Quantum Max Cut on a heptagonal prism, with weights

On 14 qubits, hᵢⱼ = (1 − SWAPᵢⱼ)/2 projects on a singlet. Bound the top eigenvalue λ of Σ w hᵢⱼ over the 21 edges:
w = 3 on 1–8, 2–9, 3–10, 4–11, 5–12, 6–13, 7–14
w = 1 on 1–2, 1–7, 2–3, 3–4, 4–5, 5–6, 6–7, 8–9, 8–14, 9–10, 10–11, 11–12, 12–13, 13–14

Bounds are rounded outwards (lower ones down, upper ones up). Percentages come from the printed bounds, and the share of λ that the matching achieves is rounded down.

Any state's score bounds λ from below. A maximum cut, {1,3,5,9,11,13,14} | {2,4,6,7,8,10,12}, misses 6–7, 13–14, and scores 33/2 as a product state. Singlets on the matching 1–8, 2–9, 3–10, 4–11, 5–12, 6–13, 7–14 leave 1/4 on the other edges, and score 21 + 14/4 = 24.5.

From above, a star of d edges has Σh ≤ (d+1)/2, so the positive parts of 2⟨h⟩ − 1 form a fractional matching. Its dual, yᵢ + yⱼ ≥ w with y = 3 on {4,7,10,13}, 2 on {1,5,9} and 1 on {2,8,12} (0 elsewhere), gives λ ≤ (35 + 21)/2 = 28.

Squares of Hermitian operators are nonnegative, and expand by h² = h and {hᵢⱼ, hᵢₖ} = (hᵢⱼ + hᵢₖ − hⱼₖ)/2. Images are under the 28 symmetries generated by (2 7)(3 6)(4 5)(9 14)(10 13)(11 12), (1 2 3 4 5 6 7)(8 9 10 11 12 13 14) and (1 8)(2 9)(3 10)(4 11)(5 12)(6 13)(7 14).
  (9 − 2(h₁,₂ + h₁,₇) − 8h₁,₈)² = 81 − 22(h₁,₂ + h₁,₇) − 64h₁,₈ − 2h₂,₇ − 8(h₂,₈ + h₇,₈), weight 1, 14 images
The weighted sum is ≥ 0, with constant 14×81 = 1134. Dropping non-edges, each coefficient of −h should reach 44w:
  14 edges like 1–2: 2×22 = 44
  7 edges like 1–8: 2×64 = 128, short by 4 each
Since h ≤ 1, λ ≤ (1134 + 28)/44 < 26.4091.

Diagonalization certifies 25.4960 ≤ λ ≤ 25.4961. Measured from the lower end, the stars are 9.8% off and these squares 3.6%. At level k of a hierarchy, a semidefinite program finds the best sum of squares of degree-k polynomials in Paulis or swaps:
  Pauli level 1 (7 moments): λ ≤ 33.9602, 33% off
  swap level 1 (145 moments, 0.1 s): λ ≤ 25.5176, 0.085% off
  Pauli level 2 (145 moments, 0.2 s): λ ≤ 25.4999, 0.015% off
  swap level 1 plus products of two edges (610 moments, 2 s): λ ≤ 25.4961, <0.001% off

Uncertified ⟨h⟩ at swap level 1 (in brackets, the top eigenstate), for one edge of each symmetry class: 0.40 (0.40) on 1–2, 0.95 (0.95) on 1–8.

Total spin 7 scores 0. For each lower total spin S, the top eigenvalue, and its bound from swap level 1 with ⟨hS²⟩ = S(S+1)⟨h⟩ imposed:
  S = 6, irrep [13,1], dimension 14 − 1 = 13: x/2 ≈ 4.901, where x³ − 25x² + 206x − 559 = 0; bound 5.396
  S = 5, irrep [12,2], dimension 91 − 14 = 77: 9.593; bound 10.742
  S = 4, irrep [11,3], dimension 364 − 91 = 273: 13.850; bound 15.578
  S = 3, irrep [10,4], dimension 1001 − 364 = 637: 17.510; bound 19.601
  S = 2, irrep [9,5], dimension 2002 − 1001 = 1001: 20.567; bound 22.637
  S = 1, irrep [8,6], dimension 3003 − 2002 = 1001: 23.156; bound 24.605
  S = 0, irrep [7,7], dimension 3432 − 3003 = 429: 25.496; bound 25.518
Only S = 0 has a bound reaching λ.

By the printed squares alone, the matching achieves 24.5/26.4091 ≥ 92.7% of λ.